A two-dimensional donor with Rashba and Dresselhaus couplings, in a Zeeman field

In effective atomic units, H = ½p² + 1.5σ_xp_y − ½σ_yp_x − 0.1σ_z − 1/r, with Pauli matrices σ. The Rashba and Dresselhaus constants are 1 and 0.5, with x along [110]. Enclose E, the lowest level with J_z = L_z + σ_z/2 ≡ 1/2 mod 2, in the 2D continuum.

Bounds, including intermediate ones, are rounded outwards (lower ones down, upper ones up), and each ε up to which W ≥ 0 is proved is rounded down. Gaps and percentages come from the printed numbers.

Without the attraction, H₀ has the lowest band ½p² − √((1.5p_y)² + (½p_x)² + 0.1²). At its minimum the spin makes an angle with the field whose cosine is 2/45, and the energy is E₀ = −1.5²/2 − 0.1²/4.5 ≈ −1.12722.

Absorbing the coupling into a matrix gauge field costs at most (0.25 + 2.25)/2, so the diamagnetic inequality gives E ≥ −2 − 1.25 − 0.1 = −3.35. Giving 0.285p² to the attraction puts its lowest level in this sector, n = 1/2, at −2/0.57. Then the band of H₀ − 0.285p² starts at −1.5²/0.86 − 0.43·0.1²/4.5 ≥ −2.618. Together, E ≥ −6.127. From above, the trial function e^(−λr) with n, m, spin = 1/2, 0, ↑ has ⟨H⟩ = 0.5λ² − 2λ − 0.1, and λ = 2 gives E ≤ −2.1.

To prove E ≥ ε, show that H − ε has no negative eigenvalue. For a share t of the kinetic energy, write H − ε = [t(p² + λ²)/2 − 1/r] + W. The bracket is diagonal in the Sturmians, which are Coulomb functions with the common exponent λ and ⟨1/r⟩ = 1. Its entries are tλn − 1, with n = radial nodes + |m| + ½, so only the first few are negative. If W ≥ 0, then W ≥ WP(PWP)⁻¹PW for any projector P (Aronszajn), and with P on a few Sturmians that leaves a finite matrix. For one function φ, with w = ⟨s, Wφ⟩ on each Sturmian s, the determinant changes sign, so that one negative eigenvalue is lifted, if ⟨φ, Wφ⟩ + Σw²/(tλn − 1) < 0. Sturmians left out of a table have w = 0.

Take t = 0.42, λ = 3 and ε = −3.84. Then the band of H₀ − 0.21p² starts at −1.5²/1.16 − 0.58·0.1²/4.5 ≥ −1.94095. That is at least ε + tλ²/2 = −1.95, so W ≥ 0. For the single Sturmian φ with n, m, spin = 1/2, 0, ↑,
  Wφ = [0.87/r − 0.66 + 1.5σ_xp_y − ½σ_yp_x − 0.1σ_z]φ.
The table has each operator's element between s and φ at λ = 1. By scaling, w is their sum with the weights −0.66/3 = −0.22, 1.5, −0.5 and −0.1/3 ≈ −0.033333, plus 0.87 for s = φ.
s (n, m, spin) | overlap | σ_xp_y | σ_yp_x | σ_z | w | tλn − 1 | w²/(tλn − 1)
1/2, 0, ↑ | 1/2 | 0 | 0 | 1/2 | 0.7433 | −0.37 | −1.493
3/2, 0, ↑ | −1/2 | 0 | 0 | −1/2 | 0.1267 | 0.89 | 0.01804
3/2, 1, ↓ | 0 | √2/4 | −√2/4 | 0 | 0.7071 | 0.89 | 0.5618
3/2, −1, ↓ | 0 | −√2/4 | −√2/4 | 0 | −0.3536 | 0.89 | 0.1405
The last column and ⟨φ, Wφ⟩ = 0.7433 add up to −0.029 < 0. That lifts the bracket's only negative entry, so E ≥ −3.84.

A mixture φ = Σ c·s does better, at t = 0.43, λ = 2.5 and ε = −3.34. Then the band of H₀ − 0.215p² starts at −1.5²/1.14 − 0.57·0.1²/4.5 ≥ −1.97496. That covers ε + tλ²/2 = −1.99625. With ⟨X⟩ for ⟨s, Xφ⟩ at λ = 2.5,
  w = ⟨s, Wφ⟩ = 1.425·n·c + 0.215⟨1⟩ + 1.5⟨σ_xp_y⟩ − 0.5⟨σ_yp_x⟩ − 0.1⟨σ_z⟩.
s (n, m, spin) | c | ⟨1⟩ | ⟨σ_xp_y⟩ | ⟨σ_yp_x⟩ | ⟨σ_z⟩ | w | tλn − 1 | w²/(tλn − 1)
1/2, 0, ↑ | 10 | 2.0000 | −1.0607 | 0.35355 | 2.0000 | 5.5872 | −0.4625 | −67.496
3/2, 0, ↑ | 0 | −2.0000 | 0 | 0 | −2.0000 | −0.23000 | 0.6125 | 0.0864
3/2, 1, ↓ | −2 | −1.2000 | 3.5355 | −3.5355 | 1.2000 | 2.4180 | 0.6125 | 9.5457
3/2, −1, ↓ | 1 | 0.60000 | −3.5355 | −3.5355 | −0.60000 | −1.2090 | 0.6125 | 2.3864
5/2, 0, ↑ | 0 | 0 | 1.0607 | −0.35355 | 0 | 1.7678 | 1.6875 | 1.8519
5/2, 1, ↓ | 0 | 0.69282 | 0 | 0 | −0.69282 | 0.21824 | 1.6875 | 0.0282
5/2, −1, ↓ | 0 | −0.34641 | 0 | 0 | 0.34641 | −0.10912 | 1.6875 | 0.00706
5/2, 2, ↑ | 0 | 0 | −1.7321 | −1.7321 | 0 | −1.7321 | 1.6875 | 1.7779
5/2, −2, ↑ | 0 | 0 | −0.86603 | 0.86603 | 0 | −1.7321 | 1.6875 | 1.7779
Here Σ cw = 49.83 and the last column sums to −50.03. Their total is negative, so E ≥ −3.34.

Now P takes all Sturmians with n ≤ N. The upper bound is Rayleigh–Ritz's in the same shells, with its own λ, and both are checked in interval arithmetic.
N | functions | λ | t | lower | upper | gap/binding | seconds, given λ
1/2 | 1 | 2.8 | 0.45 | −3.82 | −2.1 | 0.81 | 0.01
3/2 | 4 | 2.6 | 0.41 | −3.331 | −3.09 | 0.11 | 0.009
5/2 | 9 | 2.6 | 0.4 | −3.257 | −3.221 | 0.017 | 0.01
9/2 | 25 | 2.6 | 0.4 | −3.24463 | −3.24405 | 2.7e-4 | 0.01
13/2 | 49 | 2.6 | 0.4 | −3.2444558 | −3.2444476 | 3.9e-6 | 0.01
19/2 | 100 | 2.6 | 0.4 | −3.244453411 | −3.244453398 | 6.1e-9 | 0.02
With E₀ = −2029/1800, the binding energy obeys 2.117231175 ≤ E₀ − E ≤ 2.117231189, and relative gaps use its lower end. The earlier lower bounds fall short of the best upper one by 5.0% (diamagnetic inequality), 136% (shared kinetic energy), 28% (one-function projection) and 4.5% (mixture).

Perturbation theory from −2 adds −0.1 at first order, and −1.25 (|m| = 1) at second order. Its total, −3.350, is below the best lower bound by 5.0% of the binding energy.

Keeping only the lowest angular momenta, at N = 9/2 and the same λ, with t searched afresh:
max abs(m) | its weight in ψ at N = 19/2 (uncertified) | lower | upper
0 | 0.7439 | −3.83 | −2.0
1 | 0.2276 | −3.309 | −3.13
2 | 0.0250 | −3.2526 | −3.230
3 | 0.0031 | −3.24524 | −3.2429

At N = 9/2 and λ = 2.6, a small t leaves more Sturmians with tλn < 1, and a large t makes W ≥ 0 fail sooner:
t | 1/(tλ) | W ≥ 0 is proved up to ε = | lower
0.04 | 9.62 | −1.310 | none found
0.1 | 3.85 | −1.590 | −3.2526
0.2 | 1.92 | −2.085 | −3.2459
0.4 | 0.962 | −3.229 | −3.24463
0.69 | 0.557 | −5.962 | −5.97

The best Ritz function's moments (uncertified), with the first trial's in brackets, are ⟨1/r⟩ ≈ 4.11 (4.00), ⟨r⟩ ≈ 0.481 (0.500), ⟨σ_xp_y⟩ ≈ −1.42 (0), ⟨σ_yp_x⟩ ≈ 0.272 (0) and ⟨σ_z⟩ ≈ 0.539 (1.00).

Other levels, bounded the same way:
sector | level | lower | upper | level − E ≥ | ≤
J_z ≡ −1/2 mod 2 | 1 | −3.1428 | −3.1427 | 0.1016 | 0.1018

Varying the Zeeman field:
Zeeman field | E₀ | binding at least | at most
0 | −1.125 | 2.0670 | 2.0671
0.05 | −1013/900 | 2.0923 | 2.0924
0.1 | −2029/1800 | 2.1172 | 2.1173
0.2 | −2041/1800 | 2.1658 | 2.1659
0.4 | −2089/1800 | 2.2576 | 2.2577